Bazley's bounds for two particles on a 4-sphere, with Rydberg-dressed repulsion

Two spin-½ fermions on the surface of a 4-sphere in ℝ⁵ have H = −½(∇₁² + ∇₂²) + V, with V = 8/(1 + r⁶) along the chord r, for unit radius. E is the second level of symmetry ¹P°, whose states are functions of r times z₁ + z₂.

Bounds are rounded outwards (lower ones down, upper ones up). Gaps come from the printed numbers.

Write the state as f(r) times the free state with orbital momenta 0 and 1. On f, H = 2 + K + V, and means ⟨…⟩ have the weight r³(4 − r²)² on [0, 2]. Here Krᵏ = ¼k(k + 8) rᵏ − k(k + 2) rᵏ⁻², so Kr² = −8 + 5r². ⟨Krᵏ⟩ = 0 gives ⟨r²⟩ = 8/5, ⟨r⁴⟩ = 16/5, ⟨r⁶⟩ = 256/35, ⟨r⁸⟩ = 128/7 and ⟨r¹⁰⟩ = 1024/21.

K has eigenfunctions f₀ = 1 and f₁ = 1 − (5/8)r², at 0 and 5, and ⟨f₁²⟩ = ⟨1 − (5/4)r² + (25/64)r⁴⟩ = 1 − 2 + 5/4 = 1/4. If P projects on the first n, Schwarz's inequality gives Bazley's V ≥ P(PV⁻¹P)⁻¹P. K plus this smaller operator is an n × n matrix with all other levels untouched, so its levels are lower bounds. V⁻¹ = (1 + r⁶)/8 needs
⟨f₀|1 + r⁶|f₀⟩ = ⟨1 + r⁶⟩ = 1 + 256/35 = 291/35
⟨f₀|1 + r⁶|f₁⟩ = ⟨1 − (5/8)r² + r⁶ − (5/8)r⁸⟩ = 1 − 1 + 256/35 − 80/7 = −144/35
⟨f₁|1 + r⁶|f₁⟩ = ⟨1 − (5/4)r² + (25/64)r⁴ + r⁶ − (5/4)r⁸ + (25/64)r¹⁰⟩ = 1577/420.
Normalized, V⁻¹ ≈ [[1.039, −1.029], [−1.029, 1.877]], which is inverted before rounding.
For n = 2, inverting and adding K gives [[2.1019, 1.1516], [1.1516, 6.1636]], with second eigenvalue 4.13275 + √(2.03085² + 1.1516²) ≈ 6.467 < 12, so E − 2 ≥ 6.467.

Rayleigh–Ritz in the same functions gives upper bounds. Here are the bounds on E − 2, with gaps relative to V's shift of this level, about 3.03.
n | lower | upper | gap
2 | 6.467 | 8.841 | 78%
3 | 7.887 | 8.038 | 5.0%
4 | 7.991 | 8.037 | 1.5%
8 | 8.03002 | 8.03080 | 0.026%
16 | 8.03076343 | 8.03076360 | 5.6×10⁻⁶%
32 | 8.03076359024 | 8.03076359025 | 3.3×10⁻¹⁰%
Altogether 10.03076359024 ≤ E ≤ 10.03076359025.